Sums of squares for a spin-½ chain with XIX, ZZ and Z terms

Each site n ∈ ℤ has a spin ½, with Pauli matrices Xₙ, Yₙ, Zₙ, and

H = Σₙ [XₙXₙ₊₂ − 0.5 ZₙZₙ₊₁ − Zₙ].

Bound the ground-state energy per site, e, by writing H as a constant plus squares.

Bounds are rounded outwards (lower ones down, upper ones up), but values after ≈ are rounded to the nearest. Gaps come from the printed numbers.

Term by term, e ≥ −2.5. Anticommuting terms do better: (X₁X₃ − Z₁)² = 2, which leaves −0.5Z₁Z₂, so e ≥ −√2 − 0.5 ≥ −1.915.

A square A†A has a nonnegative mean, and a Pauli string's lies in [−1, 1]. Write ≃ for equality once summed over translates.
A = 12 − 8Z₁ − 3Z₁Z₂ + 6X₁X₃ has A†A = 253 − 192Z₁ + 48Z₂ − 72Z₁Z₂ + 144X₁X₃ ≃ 253 − 144Z₁ − 72Z₁Z₂ + 144X₁X₃.
The summand of H is then ≃ (1/144) A†A − 253/144, so e ≥ −253/144 ≈ −1.7569.

A better choice:
B = 7 − 10Z₃ − 10iX₁Y₃ + 7Y₁Y₃ has B†B = 298 − 140Z₁ − 140Z₃ + 200X₁X₃ + 98Y₁Y₃ ≃ 298 − 280Z₁ + 200X₁X₃ + 98Y₁Y₃.
C = 9 − 4Z₃ − 4Z₃Z₄ − 2Y₁Y₃ + 4X₃X₅ has C†C = 133 − 72Z₃ + 32Z₄ − 72Z₃Z₄ − 36Y₁Y₃ + 72X₃X₅ ≃ 133 − 40Z₁ − 72Z₁Z₂ + 72X₁X₃ − 36Y₁Y₃.
The summand of H is then ≃ 0.00253 B†B + 0.0069 C†C − 1.67164 − 0.0156 Z₁ − 0.0032 Z₁Z₂ − 0.0028 X₁X₃ + 0.00046 Y₁Y₃, so e ≥ −1.67164 − 0.0156 − 0.0032 − 0.0028 − 0.00046 = −1.6937.

A better choice:
D = 9Z₃ − 4Z₂Z₃ + 12iX₁Y₃ − 10Y₁Y₃ + 3X₃X₅ has D†D = 350 − 240Z₁ − 72Z₂ + 216X₁X₃ − 96X₁Z₂X₃ − 72X₁Z₃X₅ ≃ 350 − 312Z₁ + 216X₁X₃ − 96X₁Z₂X₃ − 72X₁Z₃X₅.
E = 9Z₃ − 4Z₃Z₄ + 12iX₁Y₃ − 10Y₁Y₃ + 3X₃X₅ has E†E = 350 − 240Z₁ − 72Z₄ + 216X₁X₃ − 96X₁X₃Z₄ − 72X₁Z₃X₅ ≃ 350 − 312Z₁ + 216X₁X₃ − 96X₁X₃Z₄ − 72X₁Z₃X₅.
F = 8 − 8Z₃ + 2Z₄ − 2Z₃Z₄ − 3iX₁Y₃ + 3X₃X₅ has F†F = 154 − 136Z₃ + 64Z₄ − 64Z₃Z₄ + 48X₁X₃ + 48X₃X₅ + 12X₃Z₄X₅ + 12X₁X₃Z₄ + 18X₁Z₃X₅ ≃ 154 − 72Z₁ − 64Z₁Z₂ + 96X₁X₃ + 12X₁Z₂X₃ + 12X₁X₃Z₄ + 18X₁Z₃X₅.
The summand of H is then ≃ 0.00083 D†D + 0.00083 E†E + 0.00667 F†F − 1.60818 − 0.00184 Z₁ − 0.07312 Z₁Z₂ + 0.00112 X₁X₃ − 0.00036 X₁Z₂X₃ − 0.00036 X₁X₃Z₄ − 0.00054 X₁Z₃X₅, so e ≥ −1.68552, after subtracting the sizes of the leftover strings.

Matrix-product states of bond dimension χ give e ≤ −1.564 (χ = 2), −1.6303 (χ = 4) and −1.6305 (χ = 8 to 32). From its unrounded means, the best has ⟨D†D⟩ = 22.74, ⟨E†E⟩ = 23.1 and ⟨F†F⟩ = 0.68. With their weights these contribute 0.0189 + 0.0192 + 0.0045 = 0.0426 to its excess of about 0.0550 over −1.68552, and the leftover strings the rest. The best product state found has −1.5000, which puts the correlation energy at about 0.1305. Gaps to −1.6305 below are fractions of that.

A semidefinite program finds the best squares built from all strings, of limited length, in a window of sites, with leftover terms of H bounded by their size:

most factors | most sites spanned | window | strings | e ≥ | gap | time
1 | 1 | 4 | 13 | −1.915 | 218% | 0.02 s
1 | 1 | 12 | 37 | −1.818 | 144% | 0.02 s
2 | 2 | 4 | 40 | −1.747 | 89% | 0.02 s
2 | 2 | 10 | 112 | −1.645 | 11% | 0.07 s
2 | 3 | 6 | 100 | −1.662 | 24% | 0.06 s
3 | 3 | 4 | 112 | −1.747 | 89% | 0.04 s
3 | 3 | 6 | 208 | −1.662 | 24% | 0.2 s
2 | 3 | 10 | 184 | −1.6354 | 3.8% | 0.2 s
3 | 3 | 8 | 304 | −1.641 | 8.0% | 0.6 s
3 | 3 | 12 | 496 | −1.6325 | 1.5% | 5 s
3 | 4 | 6 | 397 | −1.662 | 24% | 0.5 s
4 | 4 | 6 | 640 | −1.662 | 24% | 2 s

So −1.6325 ≤ e ≤ −1.6305. The lower bound comes from the row (3, 3, 12), by a separate certificate that is not printed. The row (2, 3, 10) falls from −1.6354 to −1.6359 when the squares may not use Xₙ anywhere, −1.6359 without Yₙ, −1.6358 without XₙXₙ₊₂, −1.63571 without Zₙ, −1.6357 without the identity, −1.6357 without XₙYₙ₊₂, −1.6357 without YₙXₙ₊₂ and −1.6356 without YₙYₙ₊₂. Other strings, which it uses no more than these, were not tested.

uncertified mean | best row's optimum | trial state
XₙXₙ₊₂ | −0.286 | −0.274
ZₙZₙ₊₁ | 0.853 | 0.862
Zₙ | 0.920 | 0.926
XₙZₙ₊₁Xₙ₊₂ | −0.250 | −0.243
XₙXₙ₊₂Zₙ₊₃ | −0.253 | −0.247
XₙZₙ₊₂Xₙ₊₄ | 0.059 | 0.037